Raising a lower bound with T1 and T2 operators, a few at a time: 4 electrons in 4 orbitals of isodiazene with its N1–H4 bond stretched to 2.05 Å

Isodiazene (H₂N₂, SMILES [NH2+]=[N-], with its heavy atoms numbered from the left), with its N1–H4 bond stretched from 1.06 to 2.05 Å. Bond lengths in Å: N1–N2 1.19; N1–H3 1.06. We keep 4 electrons in 4 localized RHF/6-31G orbitals, and freeze the other 12. Filled in the mean field: 1 = σ(H3–N1–H4), 2 = π(N1–N2). Empty: 3 = π*(N1–N2), 4 = σ*(N2–N1–H4).

Let a_p and b_p remove an up and a down electron from orbital p, and E_pq = a_p†a_q + b_p†b_q. Then H = Σ h_pq E_pq + ½ Σ (pq|rs) (E_pq E_rs − δ_qr E_ps) is defined by these rounded integrals, with h_pq = h_qp and (pq|rs) = (qp|rs) = (rs|pq). Any others are set to zero. That can drop small repulsion integrals, apart from their mean field, which we add to h. With that and the rounding, this H is only a model of the active space. Energies are in millihartree.
h11 = −1907, h22 = −1952, h33 = −1454, h44 = −1395, h14 = 290, h23 = −240
(11|11) = 482, (11|22) = 416, (11|33) = 365, (11|44) = 400, (22|22) = 552, (22|33) = 533, (22|44) = 399, (33|33) = 610, (33|44) = 398, (44|44) = 458
(12|12) = 15, (13|13) = 8, (14|14) = 104, (23|23) = 163, (24|24) = 12, (34|34) = 14
(11|14) = −78, (11|23) = 97, (22|14) = −109, (22|23) = 56, (33|14) = −86, (33|23) = −54, (44|14) = −16, (44|23) = 34
(12|13) = 10, (12|24) = −7, (12|34) = −7, (13|24) = −6, (13|34) = −4, (14|23) = −47, (24|34) = 4

E₀ is the lowest energy of this finite-basis H for N↑ = 2 up and N↓ = 2 down electrons. Write u_p = a_p†a_p and d_p = b_p†b_p for the occupations. ⟨H⟩ is linear in the moments, the expectation values of normal-ordered products, which make up the reduced density matrices (RDMs). As H is real, we can take the state to be real, so that a product and its adjoint have the same moment. We also average every state over exchanging up and down, so that ⟨d1⟩ = ⟨u1⟩ and so on. Minimizing ⟨H⟩ over all values of the moments that meet a chosen set of necessary conditions is a semidefinite program, and gives a lower bound (the variational 2-RDM method, or bootstrap).

The N-representability conditions that we impose are:
- Sum rules: ⟨(N↑ − 2)X⟩ = ⟨(N↓ − 2)X⟩ = 0, where X is 1, a_p†a_q or b_p†b_q.
- The square O†O has ⟨O†O⟩ ≥ 0 for every real combination O of the operators in a chosen basis, so that their moment matrix ⟨A†B⟩ is positive semidefinite. It has a block for each way of changing N↑ and N↓, up to exchanging them: a†a (with b†b and 1), a†b, aa, ba, a†a†, a†b†, a and a†. Complete blocks give the P (pair), Q (hole pair) and G (particle–hole) conditions.

For a cubic operator O, the three-body terms cancel in the anticommutator {O†, O} = O†O + OO†, which we take as its square. So ⟨{O†, O}⟩ ≥ 0 is one more condition on the same moments (Erdahl). Cubic operators in the basis get blocks of their own, with entries ⟨{A†, B}⟩. The blocks are a†aa (with b†ba) and b†aa, which if complete give the T2 condition, and aaa and baa, which give T1.

This H is small enough to diagonalize, so we do that first. To make a trial state, we take the main kets of the exact lowest state, and optimize and round their amplitudes. This trial state, which we don't normalize, gives an upper bound. In its kets, pq creates the singlet pair a_p†b_q† + a_q†b_p†, and pp creates a_p†b_p†.
ψ = 1000|11 22⟩ − 184|11 33⟩ − 106|22 44⟩ − 33|11 23⟩ + 25|14 23⟩ + 19|33 44⟩ − 12|12 34⟩ − 10|11 44⟩ + 9|14 22⟩ + 8|14 33⟩ − 5|23 44⟩
Its energy is U ≈ −5096.763, and its correlation energy, counted from its first ket, is 47. The orbitals hold 1.97, 1.93, 0.07 and 0.03 electrons. By the gap we mean U minus the lower bound, and by a gain or loss a rise or fall of the lower bound. We also use E₀ to judge our progress and decide when to stop.

We start with every linear and quadratic operator in the basis. The bound is then −5097.884.

At each step we look for single operators or small groups that would rule out the current minimizer, and shortlist them, mainly by cheap estimates that use ψ. We try each candidate by solving again, and keep the one that raises the bound most per operator. Those that we show or work through are picked afterwards: the winner, and a sample that favours large gains and violations. Choices are made before rounding, and ties or very near ties are broken arbitrarily. Gains, losses and computed bounds follow from the rounded gaps, so a very small gain or loss shows as zero. Moments, matrix entries, weights and other diagnostics are each rounded from unrounded values, so they can disagree in the last digits, or show as zero when small. Numbers are computed in floating point unless they are called proved. Proved bounds are rounded outwards, and the windows between them come from the printed numbers, as do percentages. By the minimizer we mean the optimal moments, taken near their analytic centre if they aren't unique.

The dual solution is a certificate: it writes ⟨H⟩ as the bound plus nonnegative terms, such as weighted squares. A term's slack is its value in ψ, so the slacks add up to the gap and show where the bound, or ψ, falls short. In a tight certificate, an operator's square can therefore have a large weight only if the operator nearly annihilates ψ. A certificate's split into squares isn't unique, so squares that we quote in different places can come from different splits. If a square averages to −v at the minimizer, forcing it up to zero should raise the bound by about kv²/2, where k is its stiffness. A new operator often gains more than that, since it allows other squares too. One extra solve gives the stiffness of every square: 1/k = gᵀ(∇²Φ)⁻¹g, where g is the gradient of that average with respect to the independent moments, and Φ = −μ Σ log det is the interior-point solver's barrier, summed over the blocks and scalar inequalities, at the central path's point with μ = gap/200.

Step 1. The gap is 1.121. We try 23 candidates, and show 7.
Slack in each block or other part of the certificate, leaving out any that rounds to zero: a†a 0.88, a†b 0.07, aa 0.01, ba 0.06, a†a† 0.01, a†b† 0.09.
Terms with most slack, taking at most one from each block: the square of a2†a3 + b2†b3 − 0.57 a1†a4 + 0.95 + … with weight 212 has 0.45.
add | lowest eigenvector of the enlarged matrix | eigenvalue −v | eigenvector's square in ψ | k | kv²/2 | gain
a1†a3a2, b2†b1a3, b4†b3a3 | a1†a3a2 + 0.1 b4†b3a3 + 0.1 b2†b1a3 | −0.0011 | 0.00049 | 470000 | 0.28 | 0.282
a2†a4a1, b1†b2a4, b3†b4a4 | a2†a4a1 + 0.1 b3†b4a4 + 0.1 b1†b2a4 | −0.0011 | 0.00049 | 480000 | 0.29 | 0.278
a4†a3a2, b1†b2a2, b3†b4a2 | a4†a3a2 − 0.1 b1†b2a2 − 0.1 b3†b4a2 | −0.0012 | 0.00035 | 580000 | 0.42 | 0.332
b3†a4a2, b4†a4a1, b4†a3a2 | 0.7 b4†a4a1 + 0.7 b4†a3a2 + 0.2 b3†a4a2 | −0.0012 | 0.00027 | 570000 | 0.41 | 0.341
b1a3a1, b2a4a1, b2a3a2 | 0.7 b2a4a1 + 0.7 b2a3a2 − 0.2 b1a3a1 | −0.0011 | 0.00042 | 530000 | 0.32 | 0.282
b3a3a1, b4a4a1, b4a3a2 | 0.7 b4a3a2 + 0.7 b4a4a1 − 0.2 b3a3a1 | −0.0012 | 0.00027 | 570000 | 0.41 | 0.341
b1a4a1 | b1a4a1 | −0.000070 | 0.00010 | 980000 | 0.002 | 0.002
We keep b3†a4a2, b4†a4a1 and b4†a3a2.

Step 2. The gap is 0.780. We try 22 candidates, and show 5.
Slack by part: a†a 0.64, a†b 0.01, aa 0.01, ba 0.04, a†a† 0.01, a†b† 0.05, b†aa 0.02.
Gains from some candidates: b2†a3a1, b2†a4a3 and b3†a4a3 → 0.060; b2†a4a2 → 0.028; b3†a3a1 → 0.002; b3†a4a3 → 0.035; b2a2a1, b3a2a1 and b4a4a1 → 0.036.
A larger group can help where its members can't. So when progress is slow, we may also add many of a block's operators at once, and repeatedly drop those that the certificate needs least. Of the groups along the way that are small enough for one step (never over 14) and keep over 15% of the gain that the pruning starts with, we take the one that gains most per operator. Blocks that are hardly violated or lack fewer than four operators are left out. A dash means that the operators added gain too little to be worth pruning, or that pruning left no such group. In block a†aa the pruning starts from only 64 of the missing operators.
block | lowest eigenvalue if complete | missing operators | gain from all | group left by pruning | its gain | per operator
a†aa | −0.0023 | 88 | 0.696 | – | – | –
b†aa | −0.0017 | 21 | 0.304 | b2†a2a1, b2†a3a1, b2†a4a3, b3†a2a1, b3†a3a1 | 0.204 | 0.041
baa | −0.0017 | 24 | 0.304 | b2a2a1, b3a2a1, b3a3a1, b2a4a2, b3a4a2, b2a4a3, b3a4a3 | 0.195 | 0.028
We keep b2†a2a1, b2†a3a1, b2†a4a3, b3†a2a1 and b3†a3a1.

Step 3. The gap is 0.576. We try 22 candidates, and show 8.
Terms with most slack: the square of a1†a4 + b1†b4 − 0.44 a2†a3 − 0.44 b2†b3 + … with weight 228 has 0.28; the square of b3†a3a1 − 0.91 b2†a2a1 − 0.52 b3†a4a2 + 0.28 b4†a3a2 + … with weight 230 has 0.07.
(a) The minimizer has ⟨u1d3⟩ = 0.0346 (0.0340 in ψ) and ⟨u2d4⟩ = 0.0121 (0.0115 in ψ). For A = b1†a3a2, B = b4†a3a2 and C = b2†a3a1,
⟨{A†, A}⟩ = ⟨u1⟩ − ⟨u1d2⟩ − ⟨u1d3⟩ + ⟨u2u3⟩ = 0.00007
⟨{A†, B}⟩ = ⟨a1†a4⟩ − ⟨d2a1†a4⟩ − ⟨d3a1†a4⟩ = −0.00014, ⟨{B†, B}⟩ = ⟨u4⟩ + ⟨u2u3⟩ − ⟨u2d4⟩ − ⟨u3d4⟩ = 0.00012
⟨{A†, C}⟩ = −⟨a1†b1†b2a2⟩ = −0.0021, ⟨{B†, C}⟩ = −⟨a1†b4†b2a2⟩ = −0.0001, ⟨{C†, C}⟩ = ⟨u2⟩ + ⟨u1u3⟩ − ⟨u1d2⟩ − ⟨u2d3⟩ = 0.044
So O = A + 0.6B + 0.05C has ⟨{O†, O}⟩ = −0.00016, against 0.00013 in ψ.
Adding b1†a3a2 would give the enlarged matrix the lowest eigenvalue −0.00038, whose eigenvector's square has stiffness 89000, which suggests a gain of 0.006. It gains 0.032.
(b) For A = b1†a4a1, B = b2†a2a1, C = b3†a3a1 and D = b2†a3a1,
⟨{A†, A}⟩ = ⟨u1⟩ + ⟨u1u4⟩ − ⟨u1d1⟩ − ⟨u1d4⟩ = 0.00038
⟨{A†, B}⟩ = −⟨a1†b2†b4a2⟩ = −0.00043, ⟨{B†, B}⟩ = ⟨u2⟩ + ⟨u1u2⟩ − ⟨u1d2⟩ − ⟨u2d2⟩ = 0.00246
⟨{A†, C}⟩ = −⟨a1†b3†b4a3⟩ = 0.00016, ⟨{B†, C}⟩ = −⟨a2†b3†b2a3⟩ = −0.00309, ⟨{C†, C}⟩ = ⟨u3⟩ + ⟨u1u3⟩ − ⟨u1d3⟩ − ⟨u3d3⟩ = 0.00411
⟨{A†, D}⟩ = −⟨a1†b3†b4a2⟩ = −0.0037, ⟨{B†, D}⟩ = ⟨u1a2†a3⟩ − ⟨d2a2†a3⟩ = 0.0045, ⟨{C†, D}⟩ = ⟨a2†a3⟩ − ⟨d1a2†a3⟩ − ⟨d3a2†a3⟩ = −0.0047, ⟨{D†, D}⟩ = ⟨u2⟩ + ⟨u1u3⟩ − ⟨u1d2⟩ − ⟨u2d3⟩ = 0.044
So O = A + 0.8B + 0.6C + 0.07D has ⟨{O†, O}⟩ = −0.00022, against 0.000093 in ψ.
Adding b1†a4a1 would give eigenvalue −0.00023 and stiffness 440000, so we expect 0.012. It gains 0.037.
Gains from other candidates: b2†a4a1 → 0.001; b2†a4a2 → 0.024; b3†a4a3 → 0.032; b1a2a1, b3a4a1 and b4a4a2 → 0.023; b4a3a1 and b3a4a1 → 0.012; b2a3a2 and b4a4a3 → 0.016.
We keep b1†a4a1, which takes two electrons from σ(H3–N1–H4) and σ*(N2–N1–H4) and puts one into σ(H3–N1–H4).

Step 4. The gap is 0.539. We try 22 candidates, and show 6.
Gains from some candidates: b2†a4a2 → 0.013; b3†a4a3 → 0.019; b1a3a1, b3a3a2 and b1a4a2 → 0.001; b4a3a1 and b1a4a3 → 0.011; b2a3a2 and b1a4a2 → 0.003; b2a3a2 and b4a4a3 → 0.006.
We again add many operators at once and prune them. In block a†aa the pruning starts from only 64 of the missing operators.
block | lowest eigenvalue if complete | missing operators | gain from all | group left by pruning | its gain | per operator
a†aa | −0.0020 | 88 | 0.455 | u1a4, a2†a3a1, a3†a2a1, d1a1, b1†b4a1, b1†b4a4, b2†b3a1, d2a4, b3†b2a1, d3a1, d3a4, b4†b1a1, d4a1, d4a4 | 0.090 | 0.0064
b†aa | −0.00055 | 15 | 0.063 | b1†a3a2, b3†a4a3 | 0.033 | 0.017
baa | −0.00055 | 24 | 0.063 | b4a3a1, b1a4a3 | 0.011 | 0.0055
We keep b3†a4a3, which takes two electrons from π*(N1–N2) and σ*(N2–N1–H4) and puts one into π*(N1–N2).

Step 5. The gap is 0.520. We try 9 candidates, and show 5.
Gains from some candidates: b1†a3a2 → 0.014; b2†a4a2 → 0.002; b4a2a1, b1a3a1 and b3a3a2 → 0.004; b1a3a1, b3a3a2 and b1a4a2 → 0.004; b1a4a1, b2a4a2 and b3a4a3 → 0.003.
We again add many operators at once and prune them. In block a†aa the pruning starts from only 64 of the missing operators.
block | lowest eigenvalue if complete | missing operators | gain from all | group left by pruning | its gain | per operator
a†aa | −0.0020 | 88 | 0.436 | u2a1, a2†a3a1, u2a4, a2†a4a3, a3†a2a1, u3a1, a3†a4a2, u4a1, d1a1, b1†b4a4, b2†b3a1, b2†b3a4, b3†b2a1, b4†b1a4 | 0.089 | 0.0064
b†aa | −0.00043 | 14 | 0.044 | b1†a3a2, b4†a4a2 | 0.014 | 0.0070
baa | −0.00043 | 24 | 0.044 | b1a2a1, b1a3a1, b4a3a1, b3a4a1, b4a4a2, b4a4a3 | 0.020 | 0.0033
We keep b1†a3a2, which takes two electrons from π(N1–N2) and π*(N1–N2) and puts one into σ(H3–N1–H4).

Step 6. The gap is 0.506. We try 9 candidates, and show 5.
Slack by part: a†a 0.29, ba 0.13, a†b† 0.02, b†aa 0.07.
Gains from some candidates: b1†a4a2, b3†a3a2 and b4†a4a3 → 0.001; b2†a3a2, b4†a3a1 and b4†a4a2 → 0.001; b2†a4a2 → 0.004; b4a2a1, b1a3a1 and b3a4a1 → 0.001; b4a3a1, b2a4a1 and b4a4a2 → 0.001.
We again add many operators at once and prune them. In block a†aa the pruning starts from only 64 of the missing operators.
block | lowest eigenvalue if complete | missing operators | gain from all | group left by pruning | its gain | per operator
a†aa | −0.0021 | 88 | 0.423 | a2†a3a1, a2†a4a3, a3†a2a1, u3a1, a3†a4a2, d1a1, d1a4, b1†b4a4, b2†b3a1, b2†b4a3, b2†b3a4, b3†b2a1, b3†b2a4, d4a1 | 0.102 | 0.0073
b†aa | −0.00044 | 13 | 0.030 | b1†a4a2, b1†a4a3, b2†a4a2, b3†a3a2, b4†a2a1, b4†a3a1, b4†a4a2 | 0.021 | 0.0030
baa | −0.00044 | 24 | 0.030 | b1a2a1, b1a3a1, b4a3a1, b3a4a1, b4a4a2, b4a4a3 | 0.018 | 0.0030
We keep a2†a3a1, a2†a4a3, a3†a2a1, u3a1, a3†a4a2, d1a1, d1a4, b1†b4a4, b2†b3a1, b2†b4a3, b2†b3a4, b3†b2a1, b3†b2a4 and d4a1.

Step 7. The gap is 0.404. We try 23 candidates, and show 9.
add | eigenvector | −v | in ψ | k | kv²/2 | gain
u2a1 | 0.6 d4a1 + 0.5 u3a1 − 0.4 a3†a4a2 + 0.3 u2a1 + … | −0.00013 | 0.000052 | 2500000 | 0.021 | 0.028
u2a1, u4a1, b3†b4a2 | 0.5 u3a1 + 0.4 u4a1 + 0.4 d4a1 − 0.4 d1a1 + … | −0.00019 | 0.000080 | 1100000 | 0.020 | 0.030
b1†b2a2 | 0.9 d4a1 − 0.4 a3†a4a2 + 0.2 b3†b2a4 − 0.024 b1†b2a2 + … | −0.000026 | 0.00010 | 25000000 | 0.008 | 0.008
d2a1 | 0.6 d4a1 − 0.4 a3†a4a2 + 0.4 u3a1 + 0.3 d2a1 + … | −0.00011 | 0.000071 | 2500000 | 0.015 | 0.022
b4†b3a2 | 0.9 d4a1 − 0.3 a3†a4a2 + 0.2 b3†b2a4 − 0.1 b4†b3a2 + … | −0.000040 | 0.000090 | 18000000 | 0.014 | 0.012
d4a4 | 0.9 d4a1 − 0.4 a3†a4a2 + 0.2 b3†b2a4 − 0.019 d4a4 + … | −0.0000047 | 0.00012 | 24000000 | <0.001 | 0.002
b2†a4a1, b2†a3a2, b4†a2a1 | b2†a4a1 − 0.3 b2†a3a2 − 0.01 b4†a2a1 | −0.000026 | 0.000024 | 3900000 | 0.001 | 0.003
b2†a4a2 | 0.5 b2†a4a2 + 0.5 b1†a3a2 + 0.5 b4†a4a1 − 0.3 b3†a4a3 + … | −0.000037 | 0.000016 | 4100000 | 0.003 | 0.007
b2a4a1, b2a3a2, b4a4a3 | b2a3a2 − 0.3 b2a4a1 − 0.01 b4a4a3 | −0.000026 | 0.000024 | 3900000 | 0.001 | 0.003
We keep u2a1, which takes two electrons from σ(H3–N1–H4) and π(N1–N2) and puts one into π(N1–N2). To see why u2a1 and d1a1 go together, note that u2a1|11 22⟩ = d1a1|11 22⟩. So this ket of ψ is annihilated by u2a1 − d1a1. Its square averages to 0.045 in ψ, against 1.0 for u2a1 alone. The new certificate has u2a1 in the square of d4a1 + 0.75 u3a1 − 0.61 a3†a4a2 − 0.56 d1a1 + 0.52 u2a1 + …, with weight 122, and its cross terms with u2a1 supply 78 of the coefficient 160 of ⟨a1†a3†a4a2⟩ in ⟨H⟩.

Step 8. The gap is 0.376. We try 22 candidates, and show 7.
add | eigenvector | −v | in ψ | k | kv²/2 | gain
u1a4 | 0.6 d4a1 + 0.4 u3a1 − 0.4 a3†a4a2 − 0.2 u1a4 + … | −0.000048 | 0.000090 | 5900000 | 0.007 | 0.015
u4a1 | 0.5 d4a1 + 0.5 u3a1 − 0.4 d1a1 + 0.2 u4a1 + … | −0.0000082 | 0.000060 | 7600000 | <0.001 | 0.001
u4a1, b1†b4a1, d3a4 | 0.5 b1†b4a1 + 0.4 u4a1 + 0.4 d4a1 + 0.4 u3a1 + … | −0.00018 | 0.00014 | 1400000 | 0.023 | 0.044
b1†b4a1 | 0.6 d4a1 + 0.4 u3a1 − 0.4 a3†a4a2 + 0.3 b1†b4a1 + … | −0.000076 | 0.00011 | 2100000 | 0.006 | 0.018
b1†b4a1, d3a4, b4†b1a1 | 0.6 b1†b4a1 + 0.5 d4a1 − 0.3 a3†a4a2 + 0.3 u3a1 + … | −0.00015 | 0.000055 | 610000 | 0.007 | 0.022
b4†b1a4 | 0.6 d4a1 + 0.4 u3a1 − 0.3 d1a1 − 0.2 b4†b1a4 + … | −0.0000086 | 0.000043 | 7200000 | <0.001 | 0.001
b2†a4a2 | 0.6 b2†a4a2 + 0.5 b4†a4a1 + 0.5 b1†a3a2 − 0.3 b3†a4a3 + … | −0.000021 | 0.000011 | 5800000 | 0.001 | 0.005
We keep b1†b4a1, which takes two electrons from σ(H3–N1–H4) and σ*(N2–N1–H4) and puts one into σ(H3–N1–H4).

Step 9. The gap is 0.358. We try 20 candidates, and show 10.
add | eigenvector | −v | in ψ | k | kv²/2 | gain
u3a4 | 0.6 d4a1 + 0.4 u3a1 − 0.4 a3†a4a2 − 0.018 u3a4 + … | −0.0000058 | 0.000057 | 24000000 | <0.001 | 0.002
u4a1 | 0.5 d4a1 + 0.4 u3a1 + 0.4 u4a1 − 0.3 d1a1 + … | −0.000058 | 0.00011 | 5900000 | 0.010 | 0.016
u4a1, b1†b3a2, d3a4 | 0.5 u4a1 + 0.4 u3a1 + 0.4 d4a1 − 0.3 d1a1 + … | −0.00011 | 0.00011 | 5700000 | 0.034 | 0.031
u4a1, d3a4 | 0.5 u4a1 + 0.4 u3a1 + 0.4 d4a1 − 0.3 d1a1 + … | −0.00010 | 0.00011 | 5500000 | 0.028 | 0.026
b1†b2a2 | 0.5 u3a1 + 0.4 d4a1 − 0.4 d1a1 + 0.022 b1†b2a2 + … | −0.0000094 | 0.000061 | 24000000 | 0.001 | 0.003
b1†b3a3 | 0.5 d4a1 + 0.5 u3a1 − 0.4 d1a1 − 0.005 b1†b3a3 + … | −0.000021 | 0.000072 | 22000000 | 0.005 | 0.008
d2a4 | 0.6 d4a1 + 0.4 u3a1 − 0.4 a3†a4a2 + 0.04 d2a4 + … | −0.000024 | 0.000049 | 3800000 | 0.001 | 0.004
d3a4 | 0.6 d4a1 + 0.4 u3a1 − 0.4 a3†a4a2 − 0.019 d3a4 + … | −0.0000069 | 0.000057 | 22000000 | 0.001 | 0.002
d4a4 | 0.6 d4a1 + 0.4 u3a1 − 0.4 a3†a4a2 + 0.03 d4a4 + … | −0.0000087 | 0.000064 | 9900000 | <0.001 | 0.001
b2†a4a2 | 0.6 b2†a4a2 + 0.4 b1†a3a2 + 0.4 b4†a4a1 − 0.3 b3†a4a3 + … | −0.000025 | 0.000010 | 4300000 | 0.001 | 0.004
We keep u4a1, which takes two electrons from σ(H3–N1–H4) and σ*(N2–N1–H4) and puts one into σ*(N2–N1–H4). The new certificate has u4a1 in the square of d4a1 + 0.84 u3a1 − 0.66 a3†a4a2 + 0.37 u4a1 + …, with weight 150, and its cross terms with u4a1 supply 72 of the coefficient 160 of ⟨a1†a3†a4a2⟩ in ⟨H⟩.

Step 10. The gap is 0.342. We try 22 candidates, and show 8.
Terms with most slack: the square of a1†a4 + b1†b4 − 0.61 a2†a3 − 0.61 b2†b3 + … with weight 111 has 0.17; the square of d4a1 + 0.84 u3a1 − 0.66 a3†a4a2 − 0.62 d1a1 + … with weight 150 has 0.043.
add | eigenvector | −v | in ψ | k | kv²/2 | gain
u2a4 | 0.6 b1†b4a1 + 0.4 d4a1 + 0.3 u4a1 + 0.07 u2a4 + … | −0.000086 | 0.000070 | 1400000 | 0.005 | 0.011
b1†b3a3 | 0.5 u3a1 + 0.4 d4a1 − 0.4 d1a1 − 0.005 b1†b3a3 + … | −0.000024 | 0.00010 | 17000000 | 0.005 | 0.009
b2†b1a2 | 0.5 d4a1 + 0.5 u3a1 − 0.3 d1a1 − 0.05 b2†b1a2 + … | −0.0000039 | 0.000086 | 50000000 | <0.001 | 0.001
d2a4 | 0.6 b1†b4a1 + 0.4 d4a1 + 0.3 u4a1 + 0.07 d2a4 + … | −0.000083 | 0.000071 | 1500000 | 0.005 | 0.011
b4†b1a4 | 0.7 d4a1 − 0.4 b4†b1a4 + 0.3 u3a1 − 0.3 d1a1 + … | −0.000018 | 0.000047 | 1200000 | <0.001 | 0.001
b2†a4a2 | 0.7 b2†a4a2 − 0.4 b2†a2a1 + 0.4 b1†a3a2 + 0.3 b4†a4a1 + … | −0.000032 | 0.000011 | 4800000 | 0.002 | 0.005
b4a2a1, b1a4a2 | 0.8 b4a2a1 + 0.6 b1a4a2 | −0.0000053 | 0.000010 | 870000 | <0.001 | 0.000
b4a3a1, b1a4a3 | 0.8 b1a4a3 + 0.6 b4a3a1 | −0.0000090 | 0.000010 | 790000 | <0.001 | 0.000
We keep u2a4, which takes two electrons from π(N1–N2) and σ*(N2–N1–H4) and puts one into π(N1–N2).

In tables, O combines the new operators, and perhaps some already in the basis, so that its square has a negative average at the minimizer.

Steps 11 and 12, showing only what we keep:
step | gap | add | O | ⟨{O†, O}⟩ | in ψ | gain
11 | 0.331 | b1†b3a3 | (no short one found with round coefficients and a sizeable violation) | – | – | 0.009
12 | 0.322 | b1†b2a2 | (no short one found with round coefficients and a sizeable violation) | – | – | 0.010

At step 10 we also tried adding many operators at once and pruning them, but got no better small group. With 31 operators added, the bound is −5097.075 and the gap is 0.312. We stop here, after trying two more steps and undoing them, because they gain little per operator. The first one's best candidate, b2†a4a2, would gain only 0.003. Adding many operators at once and pruning them gives no better small group.

To judge what completing one block would gain, we can add up kv²/2 over the negative eigenvectors that it would have at the last minimizer:
block | lowest eigenvalue | Σ kv²/2 | gain
a†aa | −0.00036 | 0.077 | 0.229
b†aa | −0.00022 | 0.011 | 0.024
aaa | 0 | 0 | 0.000
baa | −0.00022 | 0.011 | 0.024
Completing every cubic block would leave a gap of 0.083.

To see which of the first 11 choices still matter, we take each out of the final basis in turn:
operators | gain when added | loss if removed now
b3†a4a2, b4†a4a1, b4†a3a2 | 0.341 | 0.171
b2†a2a1, b2†a3a1, b2†a4a3, b3†a2a1, b3†a3a1 | 0.204 | 0.192
b1†a4a1 | 0.037 | 0.015
b3†a4a3 | 0.019 | 0.024
b1†a3a2 | 0.014 | 0.020
a2†a3a1, a2†a4a3, a3†a2a1, u3a1, a3†a4a2, d1a1, d1a4, b1†b4a4, b2†b3a1, b2†b4a3, b2†b3a4, b3†b2a1, b3†b2a4, d4a1 | 0.102 | 0.194
u2a1 | 0.028 | 0.035
b1†b4a1 | 0.018 | 0.054
u4a1 | 0.016 | 0.029
u2a4 | 0.011 | 0.011
b1†b3a3 | 0.009 | 0.017

A cheaper search takes the candidate with the highest score per operator at each step, without trying the others. Let −v be the lowest eigenvalue that the candidate's block would have at the minimizer, and s the average in ψ of that eigenvector's square. From the same start, each score picks up to 25 operators, and stops sooner if it finds no candidate that fits. These are its picks, and the gap after each:
By the violation v: b3†a4a2, b4†a4a1 and b4†a3a2 → 0.780; b3†a4a3 → 0.745; b2†a2a1 and b3†a2a1 → 0.732; b3†a3a1 → 0.717; b2†a4a3 → 0.638; b2†a3a1 → 0.544; b1†a3a2 → 0.513; b1†a4a1 → 0.506; b1†a4a2, b1†a4a3, b3†a3a2 and b4†a4a3 → 0.501; b4†a3a1 and b4†a4a2 → 0.491; b4†a2a1 → 0.486; b2†a4a1 → 0.484; b2†a4a2 → 0.478; b2†a3a2 → 0.477; b1†a2a1 → 0.476; b1†a3a1 → 0.476; b3†a4a1 → 0.476.
By the relative violation v/(v + s): b1†a3a1 and b2†a3a2 → 1.097; b4†a4a3 → 1.047; b1†a4a2 → 0.892; b3†a4a1 → 0.888; b2†a4a1 → 0.780; b4†a2a1 → 0.699; b1†a2a1 → 0.690; b4†a3a1 → 0.658; b3†a3a2 → 0.650; b1†a4a3 → 0.616; b4†a4a2 → 0.609; b2†a2a1, b3†a2a1 and b3†a3a1 → 0.606; b4†a4a1 → 0.602; b2†a3a1 → 0.596; b1†a4a1 → 0.591; b3†a4a2 → 0.553; b2†a4a3 → 0.496; b1†a3a2 → 0.495; b3†a4a3 → 0.482; b4†a3a2 → 0.478; b2†a4a2 → 0.476.
By their product v²/(v + s): b3†a4a2, b4†a4a1 and b4†a3a2 → 0.780; b2†a3a1, b2†a4a3 and b3†a4a3 → 0.720; b3†a3a1 → 0.704; b3†a2a1 → 0.606; b1†a3a2 → 0.581; b2†a4a2 → 0.514; b1†a4a3, b2†a4a1, b4†a3a1 and b4†a4a2 → 0.507; b2†a3a2 → 0.504; b1†a4a2 and b4†a4a3 → 0.500; b1†a4a1 → 0.498; b4†a2a1 → 0.485; b1†a3a1 → 0.482; b3†a3a2 → 0.479; b2†a2a1 → 0.476; b3†a4a1 → 0.476; b1†a2a1 → 0.476.
By the estimate kv²/2, capped at gap × v/(v + s): b3†a4a2, b4†a4a1 and b4†a3a2 → 0.780; b2†a3a1, b2†a4a2, b2†a4a3 and b3†a4a3 → 0.680; b3†a2a1 → 0.597; b1†a3a2 → 0.537; b3†a3a1 → 0.514; b2†a2a1 → 0.508; b1†a4a1 → 0.502; b1†a4a3, b2†a3a2, b4†a3a1 and b4†a4a2 → 0.494; b4†a2a1 → 0.489; b1†a4a2 → 0.483; b2†a4a1 → 0.482; b3†a3a2 → 0.479; b1†a2a1 → 0.477; b3†a4a1 → 0.476; b1†a3a1 → 0.476; b4†a4a3 → 0.476.
The search above, which also added many operators at once and pruned them, left 0.404 after 25 operators.

The sum-of-squares certificate for the conditions that we chose, rounded to rational numbers and verified in exact arithmetic, proves E₀ ≥ −5097.075. These are some of its main squares:
weight | operator | slack
414 | b3a3 − 0.18 b3a2 − 0.18 b2a3 + 0.17 b2a2 + … | 0.012
135 | a2†b3 + 0.27 a1†b4 − 0.2 a2†b2 − 0.17 a3†b2 + … | 0.004
106 | a1†a4 + 0.98 b1†b4 − 0.66 b2†b3 − 0.6 a2†a3 + … | 0.165
235 | b3†a4a3 + 0.53 b2†a2a1 − 0.5 b1†a3a2 + 0.19 b2†a3a1 + … | 0.003
208 | d4a1 + 0.62 u3a1 − 0.58 a3†a4a2 − 0.43 d1a1 + … | 0.029
198 | b3†a3a1 − 0.38 b1†a3a2 − 0.37 b3†a4a2 + 0.33 b4†a4a1 + … | 0.003
Note that a2†b3|11 33⟩ = −a3†b2|11 22⟩. These kets have amplitudes −184 and 1000 in ψ, so they cancel in a2†b3 − 0.18 a3†b2. Its square averages to 0.00033 in ψ, against 0.033 for a2†b3 alone.
Since a1†a4 puts an electron into the nearly full σ(H3–N1–H4), it nearly annihilates ψ, and its square averages to only 0.013 there.
Since b1†a3a2 puts an electron into the nearly full σ(H3–N1–H4), and its adjoint puts an electron into the nearly full π(N1–N2), both nearly annihilate ψ, and its square averages to only 0.0001 there.

With the trial state, we have proved −5097.075 ≤ E₀ ≤ −5096.762, a window of 0.313, or 0.67% of ψ's correlation energy. Our earlier diagonalization gave E₀ ≈ −5096.785, so the lower bound is off by 0.290 and the upper by 0.023.